Certifying the spin gap of a 12-site piece of the triangular lattice in the Hubbard model

The sites, with one orbital each, lie on a triangular grid:

           1
 2   3   4   5   6   7
   8   9          10  11
    12

The 18 nearest-neighbour bonds are 2–3–4–5–6–7, 8–9, 10–11, 1–4, 1–5, 2–8, 3–8, 3–9, 4–9, 6–10, 7–10, 7–11, 8–12 and 9–12. The Hamiltonian is H = −t Σ hᵢⱼ + Σ εᵢnᵢ + U Σ nᵢ↑nᵢ↓, where hᵢⱼ = Σσ (c†ᵢσ cⱼσ + h.c.) hops along a bond. Here t = 1 and U = 3, so energies are in units of t. The site energy εᵢ is −1 on site 5, and 0 elsewhere.

For 10 electrons in this finite lattice model, E(S) is the lowest energy with total spin S. Which spin lies lowest, and by how much?

Bounds are rounded outwards (lower ones down, upper ones up). Gaps and ratios come from the rounded numbers.

The one-electron levels are −3.414, −2.770, −2.168, −0.618, −0.443, 0.140, 0.725, 1, 1.370, 1.618, 1.693 and 1.867, so 10 free electrons close a shell below a gap of 0.583. Site by site, the frontier orbitals are (0.19, −0.25, 0.19, 0.45, −0.36, −0.43, 0.09, −0.30, 0.19, 0.09, 0.38, −0.25) at −0.443 and (0.46, 0.26, −0.28, −0.19, 0.12, −0.42, −0.03, 0.24, −0.28, −0.03, 0.45, 0.26) at 0.140. The table has the first four of the six possible spins.

S | multiplets | free electrons | E(S) ≤ (Lanczos vector)
0 | 169,884 | −18.83 | −13.737
1 | 283,140 | −18.24 | −13.430
2 | 141,570 | −16.90 | −12.658
3 | 30,030 | −13.73 | −10.588

The trial states suggest Δ = E(1) − E(0) ≈ 0.307, but a positive lower bound on Δ needs a lower bound on E(1) above −13.737. We minimize ⟨H⟩ over moments for which ⟨A†B⟩ is a positive semidefinite matrix, and verify the dual solution in interval arithmetic. The sector enters as ⟨A†Z⟩ = 0 for Z = Σnᵢ − 10 and the total Sᶻ − S and S⁺, which annihilate a multiplet's top state. Moments are averaged over the four permutations of the sites that preserve H. Rung 0 draws A and B from 1, cᵢσ, nᵢ, nᵢ↑nᵢ↓, cᵢ↑cᵢ↓ and the spins Sᵢ, and each later rung adds a family, all together with adjoints, spin-rotated images and i ↔ j.

rung | added | moments | seconds | E(0) ≥ | E(1) ≥ | Δ ≥ | Δ ≤
0 | – | 295 and 538 | 0.3 | −18.714 | −18.187 | −4.450 | 5.284
1 | nᵢ↓cᵢ↑ on the 12 sites | 412 and 772 | 0.5 | −14.770 | −14.476 | −0.739 | 1.340
2 | Sᶻᵢcⱼ↑ + S⁻ᵢcⱼ↓ on the 18 bonds | 1001 and 2015 | 5.9 | −14.176 | −13.893 | −0.156 | 0.746
3 | Sᶻᵢcₖ↑ + S⁻ᵢcₖ↓ on the 15 pairs i, k two bonds apart | 1856 and 3921 | 27 | −13.976 | −13.741 | −0.004 | 0.546

No rung proves Δ > 0: the last leaves 0.311 between the bounds on E(1), which is 1.0 times the expected gap. The differences of each rung's two lower bounds, 0.294, 0.283 and 0.235 from rung 1 on, are only estimates. At rung 2, a rotation-invariant mixture with only ⟨S²⟩ ≥ 2 has 1001 moments and gives E(1) ≥ −14.179, a loss of 0.286. Keeping Sᶻ = 1 but dropping the condition on S⁺ gives −13.895, a loss of 0.002.

Some uncertified moments at rung 3, beside the symmetry-averaged trial states', are:

moment | S = 0, optimum | S = 0, trial | S = 1, optimum | S = 1, trial
⟨Sᶻ₁⟩ | 0.000 | 0.000 | 0.138 | 0.114
⟨Sᶻ₂⟩ | 0.000 | 0.000 | 0.140 | 0.031
⟨Sᶻ₃⟩ | 0.000 | 0.000 | 0.069 | 0.034
⟨Sᶻ₄⟩ | 0.000 | 0.000 | 0.070 | 0.177
⟨Sᶻ₅⟩ | 0.000 | 0.000 | 0.015 | 0.021
⟨Sᶻ₆⟩ | 0.000 | 0.000 | 0.152 | 0.230
⟨Sᶻ₇⟩ | 0.000 | 0.000 | −0.010 | −0.023
⟨Sᶻ₈⟩ | 0.000 | 0.000 | 0.051 | 0.128
⟨h₁₄⟩ | 1.161 | 1.269 | 0.902 | 0.711
⟨h₁₅⟩ | 0.996 | 0.913 | 1.104 | 1.324
⟨h₂₃⟩ | 1.157 | 1.251 | 0.961 | 1.203
⟨h₂₈⟩ | 0.866 | 0.822 | 0.925 | 0.862
⟨h₃₄⟩ | 0.740 | 0.688 | 0.810 | 0.778
⟨h₃₈⟩ | 0.776 | 0.837 | 0.681 | 0.720
⟨h₃₉⟩ | 0.477 | 0.403 | 0.668 | 0.486
⟨h₄₅⟩ | 0.600 | 0.550 | 0.690 | 0.743
electrons per orbital at −0.618 | 1.710 | 1.808 | 1.485 | 1.821
electrons per orbital at −0.443 | 1.650 | 1.716 | 1.368 | 0.993
electrons per orbital at 0.140 | 0.437 | 0.283 | 0.891 | 0.967
electrons per orbital at 0.725 | 0.109 | 0.119 | 0.148 | 0.119

For other values of U the first rungs give these lower bounds on Δ.

U | E(0) ≤ | E(1) ≤ | difference | rung 1 | rung 2
−8 | −47.004 | −42.344 | 4.660 | 2.417 | 2.861
−2 | −24.006 | −22.937 | 1.069 | 0.442 | 0.599
1 | −16.788 | −16.338 | 0.450 | 0.213 | 0.355
2 | −15.101 | −14.736 | 0.365 | −0.293 | 0.084
4 | −12.655 | −12.394 | 0.261 | −1.081 | −0.346
8 | −10.143 | −10.075 | 0.068 | −1.696 | −0.722
16 | −8.364 | −8.371 | −0.007 | −1.848 | −0.840